Bounding H² instead of H: seven Pauli strings on three qubits

Each site has a spin ½ with Pauli matrices X, Y, Z, and a string is a product of these. Enclose the lowest eigenvalue E₀ of
  (a) H = Z₃ − Y₁X₃ − Z₁Z₃ + Y₂X₃ − Z₁Z₂X₃ + X₁Y₂Z₃ + Z₁Z₂Y₃
  (b) H = −Z₃ + Y₁X₃ − Z₁Z₃ + Y₂X₃ − 2Z₁Z₂X₃ + 2X₁Y₂Z₃ − Z₁Z₂Y₃
  (c) H = Z₃ − Y₁X₃ + 2Z₁Z₃ + Y₂X₃ − 2Z₁Z₂X₃ + X₁Y₂Z₃ + 2Z₁Z₂Y₃

Bounds are rounded outwards (lower ones down, upper ones up). Percentages come from the rounded numbers as printed.

(a) A sum Σ aP of mutually anticommuting strings squares to Σ a², so it is at least −√(Σ a²). Splitting the terms into such groups,
  −Z₁Z₂X₃ + Y₂X₃ − Z₁Z₃ + X₁Y₂Z₃ ≥ −√(1 + 1 + 1 + 1) = −2
  Z₃ + Z₁Z₂Y₃ ≥ −√(1 + 1) = −√2
  −Y₁X₃ ≥ −1
and E₀ ≥ −3 − √2 ≥ −4.4143.

In H², only commuting pairs leave cross terms:
  2(Z₃)(−Z₁Z₃) = −2Z₁
  2(Z₃)(X₁Y₂Z₃) = 2X₁Y₂
  2(−Y₁X₃)(−Z₁Z₃) = 2X₁Y₃
  2(−Y₁X₃)(Y₂X₃) = −2Y₁Y₂
  2(−Y₁X₃)(X₁Y₂Z₃) = 2Z₁Y₂Y₃
  2(−Y₁X₃)(Z₁Z₂Y₃) = 2X₁Z₂Z₃
  2(Y₂X₃)(Z₁Z₂Y₃) = −2Z₁X₂Z₃
So H² = 7 − 2Z₁ + 2X₁Y₂ + 2X₁Y₃ − 2Y₁Y₂ + 2Z₁Y₂Y₃ + 2X₁Z₂Z₃ − 2Z₁X₂Z₃.

Grouping again,
  −2Z₁ + 2X₁Y₂ − 2Y₁Y₂ ≤ √(4 + 4 + 4) = 2√3
  2X₁Z₂Z₃ + 2X₁Y₃ + 2Z₁Y₂Y₃ ≤ √(4 + 4 + 4) = 2√3
  −2Z₁X₂Z₃ ≤ 2
Thus H² ≤ 9 + 4√3 and E₀ ≥ −3.9911.

For an upper bound, take the state (unnormalized, with Z = 1 on ↑):
  (1 + 3i)|↑↑↑⟩ + (3 − 2i)|↑↑↓⟩ + (−1 − 3i)|↑↓↑⟩ + (3 − 2i)|↑↓↓⟩ + (2 + 3i)|↓↑↑⟩ − 7|↓↑↓⟩ + (2 + 3i)|↓↓↑⟩ + 7|↓↓↓⟩ on sites 1, 2 and 3, with ⟨Z₃⟩ = −39/85, ⟨Y₁X₃⟩ = 4/5, ⟨Z₁Z₃⟩ = 33/85, ⟨Y₂X₃⟩ = ⟨Z₁Z₂Y₃⟩ = −64/85, ⟨X₁Y₂Z₃⟩ = −2/5, ⟨Z₁Z₂X₃⟩ = 22/85
This gives ⟨H⟩ = −39/85 − 4/5 − 33/85 − 64/85 − 22/85 − 2/5 − 64/85 = −324/85 ≤ −3.8117.

Hence −3.9911 ≤ E₀ ≤ −3.8117, a gap of 4.7% of the trial energy's depth below the spectrum's mean (at 0). Numerically (uncertified) E₀ ≈ −3.8284, so the lower bound has 91% of the slack.

(b) Grouping the terms,
  −2Z₁Z₂X₃ + Y₂X₃ − Z₁Z₃ + 2X₁Y₂Z₃ ≥ −√(4 + 1 + 1 + 4) = −√10
  −Z₃ − Z₁Z₂Y₃ ≥ −√(1 + 1) = −√2
  Y₁X₃ ≥ −1
and E₀ ≥ −1 − √2 − √10 ≥ −5.5765.

The cross terms are
  2(−Z₃)(−Z₁Z₃) = 2Z₁
  2(−Z₃)(2X₁Y₂Z₃) = −4X₁Y₂
  2(Y₁X₃)(−Z₁Z₃) = −2X₁Y₃
  2(Y₁X₃)(Y₂X₃) = 2Y₁Y₂
  2(Y₁X₃)(2X₁Y₂Z₃) = −4Z₁Y₂Y₃
  2(Y₁X₃)(−Z₁Z₂Y₃) = 2X₁Z₂Z₃
  2(Y₂X₃)(−Z₁Z₂Y₃) = 2Z₁X₂Z₃
So H² = 13 + 2Z₁ − 4X₁Y₂ − 2X₁Y₃ + 2Y₁Y₂ − 4Z₁Y₂Y₃ + 2X₁Z₂Z₃ + 2Z₁X₂Z₃.

Grouping again,
  2Z₁ + 2Y₁Y₂ − 2X₁Y₃ ≤ √(4 + 4 + 4) = 2√3
  −4X₁Y₂ + 2X₁Z₂Z₃ − 4Z₁Y₂Y₃ ≤ √(16 + 4 + 16) = 6
  2Z₁X₂Z₃ ≤ 2
Thus H² ≤ 21 + 2√3 and E₀ ≥ −4.9462.

For an upper bound, take the state:
  3|↑↑↑⟩ + i|↑↑↓⟩ + 3|↑↓↑⟩ − i|↑↓↓⟩ + (1 + 2i)|↓↑↑⟩ − 2i|↓↑↓⟩ + (−1 − 2i)|↓↓↑⟩ − 2i|↓↓↓⟩ on sites 1, 2 and 3, with ⟨Z₃⟩ = 9/19, ⟨Y₁X₃⟩ = −14/19, ⟨Z₁Z₃⟩ = 7/19, ⟨Y₂X₃⟩ = −10/19, ⟨X₁Y₂Z₃⟩ = −12/19, ⟨Z₁Z₂X₃⟩ = 8/19, ⟨Z₁Z₂Y₃⟩ = 10/19
This gives ⟨H⟩ = −9/19 − 14/19 − 7/19 − 10/19 − 2·(8/19) + 2·(−12/19) − 10/19 = −90/19 ≤ −4.7368.

Hence −4.9462 ≤ E₀ ≤ −4.7368, a gap of 4.4% of the trial energy's depth below the spectrum's mean (at 0). Numerically E₀ ≈ −4.7417, so the lower bound has 98% of the slack.

(c) Grouping the terms,
  −2Z₁Z₂X₃ + 2Z₁Z₃ + X₁Y₂Z₃ + 2Z₁Z₂Y₃ ≥ −√(4 + 4 + 1 + 4) = −√13
  Y₂X₃ + Z₃ ≥ −√(1 + 1) = −√2
  −Y₁X₃ ≥ −1
and E₀ ≥ −1 − √2 − √13 ≥ −6.0198.

The cross terms are
  2(Z₃)(2Z₁Z₃) = 4Z₁
  2(Z₃)(X₁Y₂Z₃) = 2X₁Y₂
  2(−Y₁X₃)(2Z₁Z₃) = −4X₁Y₃
  2(−Y₁X₃)(Y₂X₃) = −2Y₁Y₂
  2(−Y₁X₃)(X₁Y₂Z₃) = 2Z₁Y₂Y₃
  2(−Y₁X₃)(2Z₁Z₂Y₃) = 4X₁Z₂Z₃
  2(Y₂X₃)(2Z₁Z₂Y₃) = −4Z₁X₂Z₃
So H² = 16 + 4Z₁ + 2X₁Y₂ − 4X₁Y₃ − 2Y₁Y₂ + 2Z₁Y₂Y₃ + 4X₁Z₂Z₃ − 4Z₁X₂Z₃.

Grouping again,
  4Z₁ + 4X₁Z₂Z₃ − 4X₁Y₃ ≤ √(16 + 16 + 16) = 4√3
  2X₁Y₂ − 2Y₁Y₂ + 2Z₁Y₂Y₃ ≤ √(4 + 4 + 4) = 2√3
  −4Z₁X₂Z₃ ≤ 4
Thus H² ≤ 20 + 6√3 and E₀ ≥ −5.513.

For an upper bound, take the state:
  (1 + 3i)|↑↑↑⟩ + 7|↑↑↓⟩ + (−1 − 3i)|↑↓↑⟩ + 7|↑↓↓⟩ + 4i|↓↑↑⟩ + (−2 − 2i)|↓↑↓⟩ + 4i|↓↓↑⟩ + (2 + 2i)|↓↓↓⟩ on sites 1, 2 and 3, with ⟨Z₃⟩ = −31/83, ⟨Y₁X₃⟩ = 64/83, ⟨Z₁Z₃⟩ = −47/83, ⟨Y₂X₃⟩ = ⟨Z₁Z₂Y₃⟩ = −58/83, ⟨X₁Y₂Z₃⟩ = −20/83, ⟨Z₁Z₂X₃⟩ = 30/83
This gives ⟨H⟩ = −31/83 − 64/83 + 2·(−47/83) − 58/83 − 2·(30/83) − 20/83 + 2·(−58/83) = −443/83 ≤ −5.3373.

Hence −5.513 ≤ E₀ ≤ −5.3373, a gap of 3.3% of the trial energy's depth below the spectrum's mean (at 0). Numerically E₀ ≈ −5.3589, so the lower bound has 88% of the slack.